Magnetization steps of spins 1 on an 11-site fragment of the body-centred cubic lattice

All 11 sites have spin s = 1. H = Σ J Sᵢ·Sⱼ over 16 bonds:
J = 1 on 1–2, 1–3, 2–4, 2–6, 2–7, 3–5, 3–6, 3–8, 4–9, 5–9, 6–9, 6–10, 7–10, 8–10, 9–11, 10–11
Bound the lowest energy E(S) of each total spin. With M the total Sᶻ, which M are provably the ground state's in H − hM?

Bounds on E(S) are rounded outwards (lower ones down, upper ones up), and the largest ε is rounded up. Gaps, steps and percentages come from the printed numbers.

The polarized state has E(11) = 16×1 = 16. A magnon Σ uᵢS⁻ᵢ lowers this by ε if εuᵢ = Σⱼ J sⱼ(uᵢ − uⱼ). Here Σⱼ J sⱼ is 2 on {1,4,5,7,8,11} and 4 on {2,3,6,9,10}, which leads to ε(ε − 2)²(ε² − 6ε + 6)³(ε² − 10ε + 22) = 0. The largest ε is the top root of ε² − 10ε + 22, just under 6.7321. With each spin split into 2s spins 1/2, magnons are bosons whose hard cores and SᶻSᶻ repulsion (J > 0) only raise the energy, so E(11 − k) ≥ 16 − 6.7321k, and ε is the saturation field.

For S = 5, split H − (48/13)M into solvable pieces and their symmetry images, whose minima add up to a lower bound. S(A) sums the spins on the sites A, and a ⊗ b → c gives the sizes of two spins and of their sum. M′ is a piece's own M:
  (5/13) S₂·S(1,4) − (10/13)M′ is least at 1 ⊗ 2 → 1: (5/13)×(−3) − (10/13)×1 = −25/13 [12 images]
  (1/13) S₂·S(1,6) − (2/13)M′ is least at 1 ⊗ 2 → 1: (1/13)×(−3) − (2/13)×1 = −5/13 [12 images]
  (4/13) S₆·S(2,3,9,10) is least at 1 ⊗ 4 → 3: (4/13)×(−5) = −20/13
  (2/13) S(1,6)·S(2,3) − (4/13)M′ is least at 2 ⊗ 2 → 1: (2/13)×(−5) − (4/13)×1 = −14/13 [6 images]
Bonds in several pieces get their full J: 2×5/13 + 2/13 + 1/13 = 1 on 1–2; 4/13 + 3×2/13 + 3×1/13 = 1 on 2–6 (and bonds equivalent by symmetry). The pieces' fields total 4×10/13 + 4/13 + 2×2/13 = 48/13 on 1, 4, 5, 7, 8, 11; 3×10/13 + 3×4/13 + 3×2/13 = 48/13 on 2, 3, 9, 10; 6×4/13 + 12×2/13 = 48/13 on 6. The sum is −12×25/13 − 12×5/13 − 20/13 − 6×14/13 = −464/13, so at M = S, E(S) ≥ −464/13 + (48/13)S.

A moment bound minimizes ⟨H⟩ requiring only ⟨O†O⟩ ≥ 0 for spin polynomials O of a given degree (at degree 3, scalars and vectors on connected sites), and that S² acts as S(S+1) in the moments used. From degree 2 it also uses two facts about a sector's lowest state: ⟨[H, Sᵢ·Sⱼ×Sₖ]⟩ = 0, and ⟨[O, [H, O]]⟩ ≥ 0 for O = Σ c Sᵢ·Sⱼ. At S = 5 the sizes are 7 (<0.1 s), 107 (0.1 s) and 407 (0.4 s) moments. Certified bounds on E(S), with the pieces retuned for each S:
S | multiplets | magnons ≥ | pieces ≥ | degree 1 ≥ | degree 2 ≥ | degree 3 ≥ | trial ≤
10 | 10 | 9.267 | 9.142 | −6.484 | 9.132 | 9.267 | 9.268
9 | 55 | 2.535 | 2.400 | −12.088 | 3.112 | 3.329 | 3.347
8 | 209 | −4.197 | −3.539 | −17.101 | −2.198 | −1.943 | −1.905
7 | 605 | −10.929 | −9.200 | −21.535 | −6.870 | −6.614 | −6.565
6 | 1397 | −17.661 | −13.334 | −25.401 | −10.934 | −10.704 | −10.650
5 | 2640 | −24.393 | −17.231 | −28.705 | −14.406 | −14.223 | −14.170
4 | 4125 | −31.125 | −20.000 | −31.452 | −17.293 | −17.164 | −17.121
3 | 5313 | −37.857 | −20.000 | −30.188 | −19.543 | −19.498 | −19.490
2 | 5500 | −44.589 | −20.000 | −27.823 | −18.086 | −17.983 | −17.821
1 | 4213 | −51.321 | −20.000 | −25.407 | −16.673 | −16.493 | −16.231
0 | 1585 | −58.054 | −20.000 | −22.100 | −15.343 | −15.061 | −14.714

Relative to the spectrum's width, about 16 + 19.49 = 35.49, the worst gaps to the trial energies are 122% for magnons (at S = 0), 15% for pieces (at S = 0), 44% for degree 1 (at S = 10), 1.8% for degree 2 (at S = 0) and 0.98% for degree 3 (at S = 0).

M = S is lowest wherever its trial energy − hS is below the lower bound − hS′ of every other spin S′. That proves these steps below saturation:
  M = 3 between h = 0 and −17.164 + 19.49 = 2.326
  M = 4 between h = −17.121 + 19.498 = 2.377 and −14.223 + 17.121 = 2.898
  M = 5 between h = −14.17 + 17.164 = 2.994 and −10.704 + 14.17 = 3.466
  M = 6 between h = −10.65 + 14.223 = 3.573 and −6.614 + 10.65 = 4.036
  M = 7 between h = −6.565 + 10.704 = 4.139 and −1.943 + 6.565 = 4.622
  M = 8 between h = −1.905 + 6.614 = 4.709 and 3.329 + 1.905 = 5.234
  M = 9 between h = 3.347 + 1.943 = 5.29 and 9.267 − 3.347 = 5.92
  M = 10 between h = 9.268 − 3.329 = 5.939 and 16 − 9.268 = 6.732
The widest of these, at 3/11 of the full M, spans 35% of the saturation field. With the upper and lower bounds swapped, the same test shows that S = 0, 1 and 2 are never lowest at any h ≥ 0. The graph is bipartite, so Lieb–Mattis gives S = 3 at h = 0 without any numerics.